Delsarte–Yudin and Cohn–Woo three-point bounds for 41 axes on ℝP⁶ with the image-screened repulsion 1/r − 1/√(r² + 1)

N = 41 undirected axes in ℝ⁷ act as classical particles. Two at an angle θ have the distance r = sin θ. The energy E sums 1/r − 1/√(r² + 1) over all 820 pairs, and E₀ is its minimum.

Bounds are rounded outwards (lower ones down, upper ones up). The percentages that pairs and triples leave or close come from the printed bounds.

Write 1/r − 1/√(r² + 1) as f(t), with t = cos²θ. The zonal polynomials of ℝP⁶ are P₁ = (7t − 1)/6, P₂ = (33t² − 18t + 1)/16, P₃ = (143t³ − 143t² + 33t − 1)/32, P₄ = (4199t⁴ − 6188t³ + 2730t² − 364t + 7)/384, … By the addition theorem, each structure factor S_k = 1 + (2/41) Σ_pairs P_k(t) is a sum of squares. For h = Σ c_k P_k,
E = 840.5 c₀ − 20.5 h(1) + Σ_pairs (f − h) + 20.5 Σ_(k≥1) c_k S_k,
so E₀ ≥ 840.5 c₀ − 20.5 h(1) if h ≤ f and c₁, c₂, … ≥ 0.

Where should h touch f? The uniform moments are ⟨t^j⟩ = 1/7, 1/21, 5/231, … If S₁ to S_m vanished, a particle's 40 partners would have Σ t^j = 41⟨t^j⟩ − 1 = 34/7, 20/21, −26/231, … up to j = m. Rule m, the Gauss or Radau quadrature for these sums, puts w partners at each root t of a polynomial. As f's derivatives are nonnegative, its Hermite interpolant there is an h ≤ f. Each has c_k ≥ 0, and proves E₀ ≥ 20.5 Σ w f. The last column is the rule's own 1 + Σ w P_(m+1)(t), which no real configuration can make negative. All entries are calculated from the unrounded t and w.
m | polynomial | t (w) | f(t) | lower bound | S_(m+1)
1 | 140t − 17 | 0.121 (40) | 0.3373 | 276.55 | −0.75
2 | t(51t − 10) | 0 (15.23), 0.196 (24.77) | 0.2929, 0.3708 | 279.713 | 1.3
At m = 3, 429t² + 270t − 43 has a root outside (0, 1). Rule 2 has S₄ = 1.3, S₅ = 0.51, S₆ = 1.4, S₇ = 0.85, S₈ = 0.99, and nothing negative up to k = 14, so by duality those degrees add nothing.

For an explicit h of degree 2, round the nodes to 0, 0.2, 0.2 (doubled where h is tangent). Calculated unrounded and shown to 6 decimals, f's divided differences are
order 0: 0.292893, 0.372678, 0.372678
order 1: 0.398924, 0.491728
order 2: 0.46402
h = 0.292893 + 0.398924t + 0.46402t(t − 0.2)
= 0.292893 + 0.30612t + 0.46402t²
= 0.358721 + 0.479333 P₁ + 0.224979 P₂.
Here f − h = t(t − 0.2)² f⁽³⁾(ξ)/6 ≥ 0, h(1) = 1.063033 and E₀ ≥ 279.71.

Could real particles follow rule 2? Call its shells A, B. The polynomials ℓ_a = Σ ℓ_ak P_k that are 1 on shell a and 0 on the others are 0.2714 − 4.3714 P₁, 0.7286 + 4.3714 P₁. Sums of their products would be uniform averages, so a pair in shell c, at t, would carry 41 Σ ℓ_ak ℓ_bk P_k(t)/n_k − ℓ_a(1)δ_bc − ℓ_b(1)δ_ac triangles with the other sides a and b, where n_k = 1, 27 counts harmonics. The table uses the unrounded t and ℓ.
ab on c | Gram determinant (best signs) | count
AA on A | 1 | 6.384
AB on A | 0.804 | 7.844
BB on A | 0.608 | 16.927
AA on B | 0.804 | 4.822
AB on B | 0.608 | 10.406
BB on B | 0.585 | 13.365
The counts aren't all integers.

For three distinct particles x, y, z let u = x·y, v = x·z, p = y·z − uv and q = (1 − u²)(1 − v²). The zonal polynomials of the azimuths about x become Q₀ = 1, Q₁ = p, Q₂ = (6p² − q)/5, Q₃ = (8p³ − 3pq)/5, Q₄ = (80p⁴ − 48p²q + 3q²)/35, Q₅ = (24p⁵ − 20p³q + 3pq²)/7, … Averaged over triples, for i, j of the parity of k, M_k[i, j] = 39⟨u^i v^j Q_k⟩ + ⟨u^(i+j) (1 − u²)^k⟩ is positive semidefinite, by the same addition theorem, and the Gram determinant requires q ≥ p². A semidefinite program adds this up to total degree D, and interval arithmetic verifies its bound.
D | moments | nearest shells t (w) with w > 0.06, uncertified | lower bound | seconds
8 | 14 | 0 (15.2), 0.2 (24.8) | no gain | 0.2
12 | 33 | 0 (15.2), 0.2 (24.8) | no gain | 0.2
16 | 63 | 0 (15.2), 0.2 (24.8) | no gain | 0.6
20 | 107 | 0 (15.2), 0.2 (24.8) | no gain | 3.3

The best of 1000 numerical descents has, numerically, 9 kinds of site, with t from 9×10⁻⁸ to 0.313. Its verified energy gives 279.713 ≤ E₀ ≤ 279.887. Random positions average 301.89, so the correlation energy (the amount that the upper bound saves) is 22.00. Pairs alone leave 0.79% of the correlation energy. Triples close 0% of that at D = 8, 0% at D = 12, 0% at D = 16 and 0% at D = 20, leaving 0.79%.